The low levels of LiH₁₄¹⁶⁺ as a centred octahedron with a larger concentric cube

Nucleus 1 (charge 3) is at the origin; nuclei 2–7 (charge 1) are 0.96 from the origin along ±x, ±y and ±z; nuclei 8–15 (charge 1) are 1.44 from the origin along (±1,±1,±1). They are held fixed. An electron in ℝ³, at distances r₁, …, r₁₅ from them, has H = −½Δ − 3/r₁ − 1/r₂ − … − 1/r₁₅ in atomic units. Which levels lie below −8.405, and in what order?

Bounds are rounded outwards (lower ones down, upper ones up). Gaps come from the printed bounds, as does the estimate's percentage error, which is rounded down.

The point group Oh makes the sites within {2–7} and {8–15} equivalent. Its 10 symmetry sectors are named here by a function that belongs to each, about the centroid, (s) being the invariant one; (x²−y²) is 2-fold, and (x,y,z) and (xy) are 3-fold. The second level of (s) is called 2(s). One s orbital on each of the 15 sites spans 3×(s), 2×(x,y,z), (xy), (x²−y²) and (xyz).

Charge 3 alone has shells at −9/2, −9/8 and −1/2, and the others add −11.8 at its site. First-order perturbation theory within each shell is uncertified, and its states needn't resemble the true ones. Matched to each sector's levels by rank, it puts 1(s) near −16.22, 1(x,y,z) near −9.839, 2(s) near −8.644, 1(xy) near −5.142 and 1(x²−y²) near −5.095.

By Birman–Schwinger, the levels below −(4.1)²/2 are as many as the eigenvalues above 4.1 of Σ ZᵢPᵢₙ/n, where Zᵢ is site i's charge and Pᵢₙ projects on its shell n of Sturmians (hydrogen orbitals with exponent 4.1) in the inner product of −½Δ + 8.405. Past shell N, replacing 1/n by 0 can only lower that count, and by 1/(N+1) only raise it. The larger count is finite once 17/(N+1) < 4.1, from N = 4 on. Interval arithmetic gives these numbers of levels in each sector, and of states in all:
N | (s) | (x,y,z) | (xy) | (x²−y²) | others | states | time
2 | ≥0 | ≥0 | ≥0 | ≥0 | ≥0 | ≥0 | 9 ms
3 | ≥1 | ≥0 | ≥0 | ≥0 | ≥0 | ≥1 | 10 ms
4 | 1–4 | 1–3 | 0–1 | 0–1 | 0–1 | 4–19 | 50 ms
6 | 2 | 1 | 0–1 | 1 | 0 | 7–10 | 70 ms
8 | 2 | 1 | 1 | 1 | 0 | 10 | 0.2 s
So exactly 10 states, not counting spin, lie below −8.405.

Moving the exponent from 4.1 until a count changes encloses each level E.
level | N=4 (80 ms) | N=8 (0.2 s) | N=14 (3.0 s) | functions | last gap/(−E)
1(s) | [−18.2, −12.8] | [−16.40, −16.04] | [−16.283, −16.213] | 455 | 0.4%
2(s) | [−12.9, −6.9] | [−10.99, −10.61] | [−10.869, −10.808] | 455 | 0.6%
1(x,y,z) | [−12.5, −8.7] | [−11.771, −11.719] | [−11.7607, −11.7551] | 1080 | 0.05%
1(xy) | [−10.4, −5.8] | [−9.272, −9.182] | [−9.2586, −9.2526] | 1004 | 0.06%
1(x²−y²) | [−10.7, −5.8] | [−9.46, −9.32] | [−9.4379, −9.4288] | 697 | 0.1%
Of 9 pairs of levels in different sectors, these columns order 3, 9 and 9. N = 14 proves 1(s) < 1(x,y,z) < 2(s) < 1(x²−y²) < 1(xy).

The first excitation, to 1(x,y,z), costs between 4.45 and 4.53. The first-order estimate wrongly puts 1(xy) below 1(x²−y²). The estimate −5.095 for 1(x²−y²) is at least 45% too high.

With all lengths times 0.5, N = 14 gives 1(s) in [−26.988, −26.968], 1(x,y,z) in [−18.7343, −18.7299], 2(s) in [−15.349, −15.322], 1(x²−y²) in [−12.9300, −12.9261] and 1(xy) in [−13.1695, −13.1645]. So on the way 1(x²−y²) crosses 1(xy).